Two coupled potential curves

(a) A particle on the line with two internal states has H = −d²/dx² + [[V₁, C], [C, V₂]] (ħ²/2m = 1), with V₁ = x² + 4x, V₂ = 4x² + 1 and C = x/2. Enclose its lowest energy E₀.
(b) As in (a), with C = 2x.
(c) As in (a), with C = 3x.

Bounds are rounded outwards (lower ones down, upper ones up). Gaps and percentages come from the rounded numbers as printed.

(a) Each channel obeys −d²/dx² ≥ W′ − W² with a W of its own. So with Uᵢ = Vᵢ + Wᵢ′ − Wᵢ², H ≥ E if U₁ > E and (U₁ − E)(U₂ − E) ≥ C² everywhere.

Take W₁ = x + 2 and W₂ = 0, and E = −77/25. Then
  U₁ − E = 2/25
  U₂ − E = 4x² + 102/25
  (U₁ − E)(U₂ − E) − C² = 7x²/100 + 204/625
so E₀ ≥ −77/25 = −3.08.

Upper bound. Put exp(−a(x − bᵢ)²/2) in channel i, with overlap exp(−a(b₁ − b₂)²/4). For a = 1, b₁ = −2 and b₂ = −2, the channels' energies are 1/2 + 1/2 − 4 = −3 and 1/2 + 2 + 17 = 39/2, and their coupling is −1. So E₀ ≤ 33/4 − √((45/4)² + 1) = 33/4 − √2041/4 < −3.0443.

So −3.0800 ≤ E₀ ≤ −3.0443, a gap of 3.6% of the height above the lower adiabatic curve's minimum (1.00). Numerically (uncertified) E₀ ≈ −3.04544. On the same scale the lower bound misses it by 3.5%, and the upper by 0.11%.

(b) Take W₁ = 19x/20 + 2 and W₂ = x/2 + 1, and E = −23/6. Then
  U₁ − E = 39x²/400 + x/5 + 47/60 = (39/400)(x + 40/39)² + 177/260
  U₂ − E = 15x²/4 − x + 13/3
  (U₁ − E)(U₂ − E) − C² = 117x⁴/320 + 261x³/400 − 21x²/25 + x/12 + 611/180 = (x + 2)²[(117/320)(x − 72/65)² + 72337/182000] + (16/175)(x − 1/3)²
so E₀ ≥ −23/6 > −3.8334.

For a = 1, b₁ = −17/8 and b₂ = −15/8, the channels' energies are 1/2 + 1/2 − 255/64 = −191/64 and 1/2 + 2 + 241/16 = 281/16, and their coupling is −4e^(−1/64). So E₀ ≤ 933/128 − √((1315/128)² + 16e^(−1/32)) < −3.7132.

So −3.8334 ≤ E₀ ≤ −3.7132, a gap of 12% of the height above the lower adiabatic curve's minimum (1.03). Numerically (uncertified) E₀ ≈ −3.71514. On the same scale the lower bound misses it by 11%, and the upper by 0.19%.

(c) Take W₁ = W₂ = 4x/5 + 17/10, and E = −39/8. Then
  U₁ − E = 9x²/25 + 32x/25 + 557/200 = (9/25)(x + 16/9)² + 593/360
  U₂ − E = 84x²/25 − 68x/25 + 757/200
  (U₁ − E)(U₂ − E) − C² = 756x⁴/625 + 2076x³/625 − 8807x²/5000 − 3413x/1250 + 421649/40000 = (x + 7/3)²[(756/625)(x − 121/126)² + 7961/21000] + (x + 883/600)² + 10717/45000
so E₀ ≥ −39/8 = −4.875.

For a = 1, b₁ = −9/4 and b₂ = −2, the channels' energies are 1/2 + 1/2 − 63/16 = −47/16 and 1/2 + 2 + 17 = 39/2, and their coupling is −51e^(−1/64)/8. So E₀ ≤ 265/32 − √((359/32)² + 2601e^(−1/32)/64) < −4.5737.

So −4.8750 ≤ E₀ ≤ −4.5737, a gap of 28% of the height above the lower adiabatic curve's minimum (1.06). Numerically (uncertified) E₀ ≈ −4.57905. On the same scale the lower bound misses it by 28%, and the upper by 0.50%.